Forces and potentials from energy bounds for ¹A₁, ³A₁ and ³E in BeH₃⁵⁺ (right-angled pyramid, R = 1.25 bohr)

Two electrons move in the continuum around fixed nuclei: H(1), H(2) and H(3) are each a distance R from Be, in three perpendicular directions, where R = 1.25. In atomic units Ĥ = h₁ + h₂ + 1/r₁₂, with h = −∇²/2 − 4/r_Be − 1/r_H(1) − 1/r_H(2) − 1/r_H(3). Energies omit the nuclear repulsion, 3·4/1.25 + 3·1/1.768 ≈ 11.297. The point group is C3v, with Be at (0, 0, −0.31), H(1) at (1.02, 0, 0.41), H(2) at (−0.51, 0.88, 0.41) and H(3) at (−0.51, −0.88, 0.41). In each of the sectors ¹A₁ (totally symmetric), ³A₁ and ³E (transforming like x), the levels are E₀ ≤ E₁ ≤ …, with each multiplet counted once. What does an enclosure of E₀ prove about the exact state?

Bounds are rounded outwards (lower ones and ρ down, upper ones up), and the factor 2λ + 2c − s is rounded up. Relative widths come from the printed numbers.

Certified lower bounds on the levels of h include −10.412 (1a₁), −4.735 (2a₁), −4.399 (1e), −3.691 (3a₁), −2.724 (2e), −2.514 (4a₁) and −2.483 (3e). Their sums bound the levels of Ĥ, as the repulsion is positive. Bazley's projection, 1/r₁₂ ≥ (Q r₁₂ Q)⁻¹ with Q spanned by the pairs of 40 orbitals, restores part of it:

sector | some low configurations without repulsion | Bazley's E₀ ≥ | Bazley's E₁ ≥
¹A₁ | (1a₁)² −20.824, 1a₁ 2a₁ −15.147, 1a₁ 3a₁ −14.103 | −18.688 | −14.122
³A₁ | 1a₁ 2a₁ −15.147, 1a₁ 3a₁ −14.103, 1a₁ 4a₁ −12.926 | −14.266 | −13.247
³E | 1a₁ 1e −14.811, 1a₁ 2e −13.136, 1a₁ 3e −12.895 | −13.900 | −12.463

A normalized ψ of K correlated Gaussians has λ = ⟨Ĥ⟩ and r = (Ĥ − λ)ψ. Even with half its kinetic energy, h is certified to stay above −19.8. So with T the electrons' kinetic energy and any s > 0, Ĥ + c ≥ (T + s)/2 for c = 39.6 + s/2. Given ρ ≤ E₁ and μ ≥ ⟨r|(Ĥ + c)⁻¹|r⟩, the weighted Temple inequality bounds λ − E₀ by ε = μ(ρ + c)/(ρ − λ). Where Bazley's bound on E₀ is closer, ε is the distance to that. The part χ of ψ orthogonal to the exact state lies above ρ and has ⟨χ|Ĥ − E₀|χ⟩ ≤ ε, so ‖χ‖² ≤ b = ε/(ρ − λ) and ⟨χ|T|χ⟩ ≤ τ = 2ε + (2λ + 2c − s)b. By hydrogen's inequality ⟨χ|1/r|χ⟩ ≤ ‖χ‖‖∇χ‖, its 1/r₁₂ is at most √(bτ), and its Σ1/r over both electrons twice that. For an operator A ≥ 0, √⟨A⟩ obeys the triangle inequality, so the exact mean lies between the two values (√⟨ψ|A|ψ⟩ ± √⟨χ|A|χ⟩)², once the larger is divided by 1 − b. Each step is rounded outwards, with μ covering the rounding of λ, and each ± has one more unit in its last digit for the rounding of the root before it. Each Σ1/r is averaged over equivalent centres.

¹A₁ has ρ = −14.122, s = 10 and c = 44.6. Some smaller bases give:

K | λ | μ | ε | b | τ | √(T in ψ) ± √τ | exact T
16 | −18.4836 | 0.00417 | 0.0292 | 0.00670 | 0.342 | 3.687 ± 0.586 | [9.6, 18.4]
32 | −18.48518 | 0.000349 | 0.00244 | 0.000560 | 0.0286 | 3.687 ± 0.171 | [12.3, 14.9]
64 | −18.485314 | 1.91×10⁻⁵ | 0.000134 | 3.08×10⁻⁵ | 0.00157 | 3.6867 ± 0.0398 | [13.29, 13.89]

At K = 128 (76 s), λ = −18.4853203 and μ = 1.75×10⁻⁶. Rounding up, ε = 0.0000123, b = 0.0000123/4.3633203 = 2.82×10⁻⁶, τ = 2·0.0000123 + 42.23·2.82×10⁻⁶ = 0.000144 and √(bτ) = 2.02×10⁻⁵.

A | mean in ψ | its root ± √(bound in χ) | exact mean | relative width
T | 13.59178 | 3.6867 ± 0.0121 | [13.50, 13.69] | 1.4%
1/r₁₂ | 2.181158 | 1.47687 ± 0.00451 | [2.167, 2.195] | 1.3%
Σ1/r_Be | 7.348302 | 2.71078 ± 0.00637 | [7.313, 7.383] | 0.95%
Σ1/r_H(1) | 1.621683 | 1.27345 ± 0.00637 | [1.605, 1.638] | 2.0%

³A₁ has ρ = −13.247, s = 10 and c = 44.6. Some smaller bases give:

K | λ | μ | ε | b | τ | √(T in ψ) ± √τ | exact T
16 | −14.246 | 0.0141 | 0.020 | 0.0201 | 1.06 | 3.21 ± 1.04 | [4, 19]
32 | −14.2524 | 0.00164 | 0.0136 | 0.0136 | 0.717 | 3.215 ± 0.848 | [5, 17]
64 | −14.25310 | 0.000125 | 0.00390 | 0.00388 | 0.205 | 3.215 ± 0.454 | [7.6, 13.6]

At K = 128 (75 s), λ = −14.253151 and μ = 1.52×10⁻⁵. Rounding up, ε = 0.000474, b = 0.000474/1.006151 = 0.000472, τ = 2·0.000474 + 50.70·0.000472 = 0.0249 and √(bτ) = 0.00343.

A | mean in ψ | its root ± √(bound in χ) | exact mean | relative width
T | 10.3348 | 3.215 ± 0.159 | [9.3, 11.4] | 20%
1/r₁₂ | 0.85456 | 0.9244 ± 0.0587 | [0.74, 0.97] | 27%
Σ1/r_Be | 5.04298 | 2.2457 ± 0.0830 | [4.67, 5.43] | 15%
Σ1/r_H(1) | 1.75686 | 1.3255 ± 0.0830 | [1.54, 1.99] | 26%

³E has ρ = −12.463, s = 10 and c = 44.6. Some smaller bases give:

K | λ | μ | ε | b | τ | √(T in ψ) ± √τ | exact T
16 | −13.879 | 0.00956 | 0.021 | 0.0149 | 0.809 | 3.156 ± 0.901 | [5, 17]
32 | −13.8834 | 0.00127 | 0.0166 | 0.0117 | 0.636 | 3.157 ± 0.799 | [5, 16]
64 | −13.88398 | 0.000160 | 0.00362 | 0.00255 | 0.139 | 3.157 ± 0.374 | [7.7, 12.5]

At K = 128 (78 s), λ = −13.884039 and μ = 2.25×10⁻⁵. Rounding up, ε = 0.000509, b = 0.000509/1.421039 = 0.000359, τ = 2·0.000509 + 51.44·0.000359 = 0.0195 and √(bτ) = 0.00265.

A | mean in ψ | its root ± √(bound in χ) | exact mean | relative width
T | 9.9653 | 3.157 ± 0.141 | [9.0, 10.9] | 19%
1/r₁₂ | 0.87961 | 0.9379 ± 0.0516 | [0.78, 0.98] | 23%
Σ1/r_Be | 4.91577 | 2.2172 ± 0.0730 | [4.59, 5.25] | 13%
Σ1/r_H(1) | 1.68863 | 1.2995 ± 0.0730 | [1.50, 1.89] | 23%

The total energy E is E₀ ∈ [λ − ε, λ] plus the centres' own [11.2970, 11.2971]. The virial theorem gives the force on a uniform stretch, −R dE/dR = E + ⟨T⟩:

state | E | E + ⟨T⟩ | dE/dR | the frame tends to
¹A₁ | [−7.1884, −7.1882] | [6.3116, 6.5018] | [−5.21, −5.04] | expand
³A₁ | [−2.9567, −2.9560] | [6.3433, 8.4440] | [−6.8, −5.0] | expand
³E | [−2.5876, −2.5869] | [6.4124, 8.3131] | [−6.7, −5.1] | expand

The exact means are ordered (with overlapping ones in braces) as follows.
T: {³E, ³A₁} < ¹A₁
1/r₁₂: {³A₁, ³E} < ¹A₁
Σ1/r_Be: {³E, ³A₁} < ¹A₁
Σ1/r_H(1): {³E, ³A₁, ¹A₁}